The monomer–dimer gas on the CdSO₄ net with two types of bond

The infinite CdSO₄ net has sites A and B in each cell (r₁,r₂,r₃). With a bare letter meaning cell 0, the bonds of type 1 are the translates of A–A(0,1,0), A–B and A–B(0,0,−1); those of type 2 are the translates of B–B(1,0,0). Dimers cover bonds, no two sharing a site, with activity 3z on type 1 and z on type 2, where z = 1/4. Bound the pressure p = lim (ln Z)/N per site.

Bounds are rounded outwards (lower ones down, upper ones up). Gaps and percentages come from the printed numbers.

By Heilmann–Lieb the matching polynomial's roots are real, with squares x ≤ 4×9 = 36, as a path continues along bonds of total weight at most 9. So p is the mean of g(x) = ½ ln(1 + (1/4)x), whose derivatives alternate in sign. By Godsil, ⟨xᵏ⟩ counts closed walks of length 2k on the tree of self-avoiding paths, each outward step weighted by its activity over z.

From A, the paths of 1, 2, … steps weigh 12, 84, 588, 4476, 33420, and the closed walks of 2, 4, … steps 12, 12² + 2×3×9 + 2×3×5 = 228, 12³ + 2×12×84 + 2×3×9² + 2×3×5² + 588 = 4968, then 116076 and 2832648.
From B, the paths of 1, 2, … steps weigh 8, 68, 536, 3740, 27464, and the closed walks of 2, 4, … steps 8, 8² + 2×3×9 + 2×7 = 132, 8³ + 2×8×68 + 2×3×9² + 2×7² + 536 = 2720, then 62092 and 1500912.
With two rings of 6 bonds per cell, of total weight 810, the mean first departs from that on the tree of all non-reversing paths at k = 6: 54434568 − 12×810/2 = 54429708.

For k = 0, 1, …, the moments mₖ = ⟨xᵏ⟩ begin 1, 10, 180, 3844, 89084, 2166780, 54429708, 1399378200. The means of (36 − x)xᵏ begin 26, 180, 2636, 49300, 1040244, 23574372.

A Gauss, Radau or Lobatto rule replaces the spectrum by a few weighted nodes with the same moments up to order K, fixing none, one or both ends of x's range as nodes. The others are the roots of a polynomial that is orthogonal under the weight which vanishes at those ends. The rule integrates a Hermite interpolant of g, whose remainder has one sign, so rules with a node at 0 give lower bounds and the others upper bounds.
K = 1: Lobatto gives (13/18) g(0) + (5/18) g(36), so p ≥ 0.319.
   Gauss gives g(10), so p ≤ 0.627.
K = 2: Radau gives (4/9) g(0) + (5/9) g(18), so p ≥ 0.473.
   Radau gives (169/189) g(90/13) + (20/189) g(36) ≈ 0.449 + 0.122, so p ≤ 0.571.
K = 3: Lobatto gives 0.3808 g(0) + 0.57556 g(659/45) + 0.043647 g(36) ≈ 0 + 0.443 + 0.050, so p ≥ 0.493.
   Gauss, from the roots of 20x² − 511x + 1510, gives 0.64816 g(3.4101) + 0.35184 g(22.140) ≈ 0.19981 + 0.33023, so p ≤ 0.531.
K = 4: Radau, from the roots of 755x² − 24865x + 157348, gives 0.2834 g(0) + 0.4719 g(8.545) + 0.2447 g(24.39) ≈ 0 + 0.2697 + 0.2398, so p ≥ 0.509.
   Radau, from the roots of 4517x² − 100915x + 240688, gives 0.5868 g(2.715) + 0.3951 g(19.63) + 0.01812 g(36) ≈ 0.152 + 0.351 + 0.021, so p ≤ 0.524.
K = 5: Lobatto, from the roots of 8596x² − 255755x + 1391041, gives 0.2554 g(0) + 0.4488 g(7.164) + 0.28815 g(22.589) + 0.007667 g(36) ≈ 0 + 0.2303 + 0.2729 + 0.0088, so p ≥ 0.5120.
   Gauss, from the roots of 22299x³ − 904529x² + 8994334x − 12845476, gives 0.46955 g(1.710) + 0.35228 g(13.06) + 0.17817 g(25.79) ≈ 0.0836 + 0.2555 + 0.1789, so p ≤ 0.5180.
K = 6: Radau, from the roots of 458767x³ − 22047037x² + 298263062x − 980734036, gives 0.2071 g(0) + 0.38226 g(4.8536) + 0.27635 g(16.484) + 0.13433 g(26.719) ≈ 0 + 0.15186 + 0.22569 + 0.13692, so p ≥ 0.5144.
   Radau, from the roots of 6395111x³ − 238841669x² + 2119977286x − 2588009396, gives 0.433746 g(1.44776) + 0.34662 g(11.417) + 0.21639 g(24.482) + 0.003246 g(36) ≈ 0.06699 + 0.23383 + 0.21238 + 0.00374, so p ≤ 0.5170.

Gaps are relative to the last row's midpoint, p ≈ 0.516, and K = 9 is skipped.
K | p ≥ | p ≤ | gap/p
6 | 0.5144 | 0.5170 | 0.50%
7 | 0.5148 | 0.5160 | 0.23%
8 | 0.51531 | 0.51579 | 0.093%
10 | 0.515475 | 0.515566 | 0.018%
11 | 0.515489 | 0.515531 | 0.0081%
These rules and 11 exact moments took 0.4 s. The Mayer series begins 5/4 − 45/16 + 961/96 − 22271/512 ≈ −35.05, with growing terms. Over a range of z, K = 8 gives:
z | p ≥ | p ≤
1/16 | 0.214458 | 0.214461
1/8 | 0.343903 | 0.343941
1/4 | 0.51531 | 0.51579
1/2 | 0.7250 | 0.7281
1 | 0.965 | 0.977
5/2 | 1.314 | 1.354

The covered share of the sites is ρ = ⟨zx/(1 + zx)⟩. Its derivatives in x alternate too, and the rules without the top node are Padé approximants. These are the first few.
ρ ≤ 10z/(1 + 10z) ≤ 0.7143
ρ ≥ 10z/(1 + 18z) ≥ 0.4545
ρ ≤ (200z + 1510z²)/(20 + 511z + 1510z²) ≤ 0.5963
ρ ≥ (7550z + 112750z²)/(755 + 24865z + 157348z²) ≥ 0.5316
ρ ≤ (222990z + 5031470z² + 12845476z³)/(22299 + 904529z + 8994334z² + 12845476z³) ≤ 0.5646
K = 11 gives 0.55384 ≤ ρ ≤ 0.55419. The Bethe approximation, which ignores rings, gives p ≈ 0.515482, and that lies 0.0014% of p below the lower bound.